Barta and Temple with polynomials for a linear potential in a disc

(a) A particle in the unit disc, with ψ = 0 on the boundary, has H = −∇² + V with V = −4r (ħ²/2m = 1). E₀ is its lowest energy with angular momentum ℓ = 1. Enclose E₀.
(b) As in (a), with V = −20r.

Bounds are rounded outwards (lower ones down, upper ones up), the second level without V is rounded down, and energy variances are rounded up. Gaps and percentages come from the rounded numbers as printed.

(a) Writing ψ = re^(iθ)f(r) makes f a radial function in 4 dimensions, with ∇²f = f″ + 3f′/r and weight r³.

If f > 0 inside, Barta's inequality gives E₀ ≥ inf U, where U = Hf/f.

For f = (1 − r)(1 − r/2) = 1 − 3r/2 + r²/2, Hf = 9/(2r) − 4 − 4r + 6r² − 2r³, and
  r(2 − r)(1 − r)(U − 48/5) = 9 − 136r/5 + 104r²/5 + 12r³/5 − 4r⁴ = (r − 7/10)²[(1 − r)(36/5 + 4r) + 277/25] + (107/2500 − r/25) ≥ 0
so E₀ ≥ 48/5 = 9.6.

For f = (1 − r)(1 + r − 9r²/8) = 1 − 17r²/8 + 9r³/8, Hf = 17 − 167r/8 + 17r³/2 − 9r⁴/2, and
  (1 − r)(8 + 8r − 9r²)(U − 143/12) = 122/3 − 167r + 2431r²/12 − 157r³/4 − 36r⁴ = (r − 7/12)²[(1 − r)(469/4 + 36r) + 43/24] + (r − 1/4)² + 335/3456 + 17r/576 ≥ 0
so E₀ ≥ 143/12 > 11.91666.

Without V the second level of this sector is j² > 49, with j the second zero of the Bessel function of order 1. As
  V + 4 = 4 − 4r = 4(1 − r) ≥ 0
H's second level is E₁ ≥ 49 − 4 = 45 = ρ. If E₁ ≥ ρ, then (H − E₀)(H − ρ) ≥ 0, so a state of mean energy η < ρ and variance σ² gives Temple's bounds η − σ²/(ρ − η) ≤ E₀ ≤ η.

For f = 1 + r/4 − 21r²/8 + 11r³/8, (H − 12)f = −3/(4r) + 9 − 221r/8 + 61r²/2 − 6r³ − 11r⁴/2. Averaging over the normalized measure, ⟨rⁿ⟩ = 4/(n + 4). Then
  ‖f‖² = ⟨1 + r/2 − 83r²/16 + 23r³/16 + 485r⁴/64 − 231r⁵/32 + 121r⁶/64⟩ = 1 + 2/5 − 83/24 + 23/28 + 485/128 − 77/24 + 121/160 = 269/2688
  (f, (H − 12)f) = ⟨−3/(4r) + 141/16 − 749r/32 − 17r²/16 + 5537r³/64 − 8003r⁴/64 + 901r⁵/16 + 99r⁶/16 − 121r⁷/16⟩ = −1 + 141/16 − 749/40 − 17/24 + 791/16 − 8003/128 + 901/36 + 99/40 − 11/4 = 53/1152
  ‖(H − 12)f‖² = ⟨9/(16r²) − 27/(2r) + 1959/16 − 543r + 84553r²/64 − 14279r³/8 + 4651r⁴/4 − 497r⁵/8 − 599r⁶/2 + 66r⁷ + 121r⁸/4⟩ = 9/8 − 18 + 1959/16 − 2172/5 + 84553/96 − 14279/14 + 4651/8 − 497/18 − 599/5 + 24 + 121/12 = 419/10080
so η = 12 + (53/1152)/(269/2688) = 10055/807 and σ² = (419/10080)/(269/2688) − (371/807)² < 0.205. Thus E₀ ≥ 10055/807 − 0.205/(45 − 10055/807) > 12.45342.

So 12.45342 ≤ E₀ ≤ 12.45973, a gap of 0.043% of the kinetic energy (14.7). Numerically (uncertified) E₀ ≈ 12.459210. On the same scale the lower bounds 9.60000, 11.91666 and 12.45342 miss it by 19%, 3.7% and 0.039%, and the upper by 0.0035%.

(b) For f = (1 − r)(1 + r) = 1 − r², Hf = 8 − 20r + 20r³, and
  (1 − r)(1 + r)(U − 2/5) = 38/5 − 20r + 2r²/5 + 20r³ = 20r(r − 3/5)² + (122/5)(r − 34/61)² + 6/305 ≥ 0
so E₀ ≥ 2/5 = 0.4.

For f = (1 − r)(1 + r − r²) = 1 − 2r² + r³, Hf = 16 − 35r + 40r³ − 20r⁴, and
  (1 − r)(1 + r − r²)(U − 5/6) = 91/6 − 35r + 5r²/3 + 235r³/6 − 20r⁴ = (r − 3/4)²[(1 − r)(65/6 + 20r) + 95/6] + (1/6 − 5r/32) ≥ 0
so E₀ ≥ 5/6 > 0.833.

As
  V + 20 = 20 − 20r = 20(1 − r) ≥ 0
H's second level is E₁ ≥ 49 − 20 = 29 = ρ.

For f = 1 + r/2 − 3r² + 3r³/2, (H − 3)f = −3/(2r) + 21 − 44r − r² + 111r³/2 − 30r⁴. Averaging over the normalized measure, ⟨rⁿ⟩ = 4/(n + 4). Then
  ‖f‖² = ⟨1 + r − 23r²/4 + 21r⁴/2 − 9r⁵ + 9r⁶/4⟩ = 1 + 4/5 − 23/6 + 21/4 − 4 + 9/10 = 7/60
  (f, (H − 3)f) = ⟨−3/(2r) + 81/4 − 29r − 353r²/4 + 437r³/2 − 261r⁴/4 − 183r⁵ + 693r⁶/4 − 45r⁷⟩ = −2 + 81/4 − 116/5 − 353/6 + 874/7 − 261/8 − 244/3 + 693/10 − 180/11 = 479/9240
  ‖(H − 3)f‖² = ⟨9/(4r²) − 63/r + 573 − 1845r + 3455r²/2 + 2509r³ − 6143r⁴ + 2529r⁵ + 12561r⁶/4 − 3330r⁷ + 900r⁸⟩ = 9/2 − 84 + 573 − 1476 + 3455/3 + 10036/7 − 6143/2 + 1124 + 12561/10 − 13320/11 + 300 = 1321/2310
so η = 3 + (479/9240)/(7/60) = 3713/1078 and σ² = (1321/2310)/(7/60) − (479/1078)² < 4.71. Thus E₀ ≥ 3713/1078 − 4.71/(29 − 3713/1078) > 3.260.

So 3.260 ≤ E₀ ≤ 3.445, a gap of 1.2% of the kinetic energy (15.0). Numerically (uncertified) E₀ ≈ 3.3153. On the same scale the lower bounds 0.400, 0.833 and 3.260 miss it by 19%, 17% and 0.37%, and the upper by 0.86%.